Energy bounds for the spin-½ XX chain with correlated random bonds

An infinite chain has spins Sₙ of length ½ (ħ = 1). A bond of type A adds SˣₙSˣₙ₊₁ + SʸₙSʸₙ₊₁ to H, and one of type B adds 0.75 (SˣₙSˣₙ₊₁ + SʸₙSʸₙ₊₁). The letters form a Markov chain: A follows A with probability 2/3, and follows B with probability 1. Bound the ground-state energy per site, e.

Bounds are rounded outwards (lower ones down, upper ones up). Gaps and percentages come from the printed numbers.

A and B have frequencies 3/4 and 1/4. Share each term equally among the windows of three spins that hold it. H is the sum of the windows' operators, so e is at least the mean of their lowest levels.

bonds | frequency | operator | lowest level
AA | 1/2 | 0.5 (Sˣ₁Sˣ₂ + Sʸ₁Sʸ₂) + 0.5 (Sˣ₂Sˣ₃ + Sʸ₂Sʸ₃) | −√2/4 ≈ −0.3536
AB | 1/4 | 0.5 (Sˣ₁Sˣ₂ + Sʸ₁Sʸ₂) + 0.375 (Sˣ₂Sˣ₃ + Sʸ₂Sʸ₃) | −0.3125
BA | 1/4 | 0.375 (Sˣ₁Sˣ₂ + Sʸ₁Sʸ₂) + 0.5 (Sˣ₂Sˣ₃ + Sʸ₂Sʸ₃) | −0.3125

So e ≥ −0.3331.

On five spins equal shares give −0.3218. Shares may depend on the word, if they still add up along the chain. These optimized and rounded ones do better:

bonds | frequency | operator | lowest level
AAAA | 2/9 | 0.15 (Sˣ₁Sˣ₂ + Sʸ₁Sʸ₂) + 0.35 (Sˣ₂Sˣ₃ + Sʸ₂Sʸ₃) + 0.35 (Sˣ₃Sˣ₄ + Sʸ₃Sʸ₄) + 0.15 (Sˣ₄Sˣ₅ + Sʸ₄Sʸ₅) | −(3 + √107)/40 ≈ −0.3336
AAAB | 1/9 | 0.15 (Sˣ₁Sˣ₂ + Sʸ₁Sʸ₂) + 0.35 (Sˣ₂Sˣ₃ + Sʸ₂Sʸ₃) + 0.45 (Sˣ₃Sˣ₄ + Sʸ₃Sʸ₄) + 0.15 (Sˣ₄Sˣ₅ + Sʸ₄Sʸ₅) | −(3 + √139)/40 ≈ −0.3697
AABA | 1/6 | 0.15 (Sˣ₁Sˣ₂ + Sʸ₁Sʸ₂) + 0.25 (Sˣ₂Sˣ₃ + Sʸ₂Sʸ₃) + 0.2 (Sˣ₃Sˣ₄ + Sʸ₃Sʸ₄) + 0.15 (Sˣ₄Sˣ₅ + Sʸ₄Sʸ₅) | −(3 + 5√2)/40 ≈ −0.2518
ABAA | 1/6 | 0.15 (Sˣ₁Sˣ₂ + Sʸ₁Sʸ₂) + 0.25 (Sˣ₂Sˣ₃ + Sʸ₂Sʸ₃) + 0.25 (Sˣ₃Sˣ₄ + Sʸ₃Sʸ₄) + 0.15 (Sˣ₄Sˣ₅ + Sʸ₄Sʸ₅) | −(3 + √59)/40 ≈ −0.2670
ABAB | 1/12 | 0.15 (Sˣ₁Sˣ₂ + Sʸ₁Sʸ₂) + 0.25 (Sˣ₂Sˣ₃ + Sʸ₂Sʸ₃) + 0.35 (Sˣ₃Sˣ₄ + Sʸ₃Sʸ₄) + 0.15 (Sˣ₄Sˣ₅ + Sʸ₄Sʸ₅) | −(3 + √83)/40 ≈ −0.3028
BAAA | 1/9 | 0.15 (Sˣ₁Sˣ₂ + Sʸ₁Sʸ₂) + 0.45 (Sˣ₂Sˣ₃ + Sʸ₂Sʸ₃) + 0.35 (Sˣ₃Sˣ₄ + Sʸ₃Sʸ₄) + 0.15 (Sˣ₄Sˣ₅ + Sʸ₄Sʸ₅) | −(3 + √139)/40 ≈ −0.3697
BAAB | 1/18 | 0.15 (Sˣ₁Sˣ₂ + Sʸ₁Sʸ₂) + 0.45 (Sˣ₂Sˣ₃ + Sʸ₂Sʸ₃) + 0.45 (Sˣ₃Sˣ₄ + Sʸ₃Sʸ₄) + 0.15 (Sˣ₄Sˣ₅ + Sʸ₄Sʸ₅) | −(3 + 3√19)/40 ≈ −0.4019
BABA | 1/12 | 0.15 (Sˣ₁Sˣ₂ + Sʸ₁Sʸ₂) + 0.35 (Sˣ₂Sˣ₃ + Sʸ₂Sʸ₃) + 0.2 (Sˣ₃Sˣ₄ + Sʸ₃Sʸ₄) + 0.15 (Sˣ₄Sˣ₅ + Sʸ₄Sʸ₅) | −(3 + √74)/40 ≈ −0.2901

So e ≥ −0.3145.

From above, cut the chain into blocks in symmetrized ground states, so that cut bonds average to zero. For example, open blocks have ground energies −0.500 for A, −0.375 for B, −1.118 for AAA, −1.008 for AAB, −1.068 for ABA and −0.901 for BAB. Cuts chosen from left to right, each after seeing the bonds of the longest allowed block and the next bond, give e ≤ −0.234 for blocks of up to 2 spins, −0.263 for 4, −0.276 for 6, −0.282 for 8 and −0.286 for 10.

In the optimized lower bounds below, each window may pass to the next any operator on their common spins, which can beat the shares printed above. A gap is the distance to −0.286, as a fraction of |e| ≈ 0.286.

spins | words | equal shares | gap | optimized | gap | time
3 | 3 | −0.3331 | 16% | −0.3331 | 16% | 0.07 s
4 | 5 | −0.351 | 23% | −0.333 | 16% | 0.3 s
5 | 8 | −0.3218 | 13% | −0.314 | 9.8% | 0.9 s
6 | 13 | −0.329 | 15% | −0.314 | 9.8% | 3 s

Hence −0.314 ≤ e ≤ −0.286. The lower bound comes from the optimized windows of five spins in this table, by a separate certificate that is not printed. As an uncertified estimate, a matrix-product state on a typical sample of 1500 bonds has −0.300 per site, which suggests that roughly 50% of this gap is the upper bound's.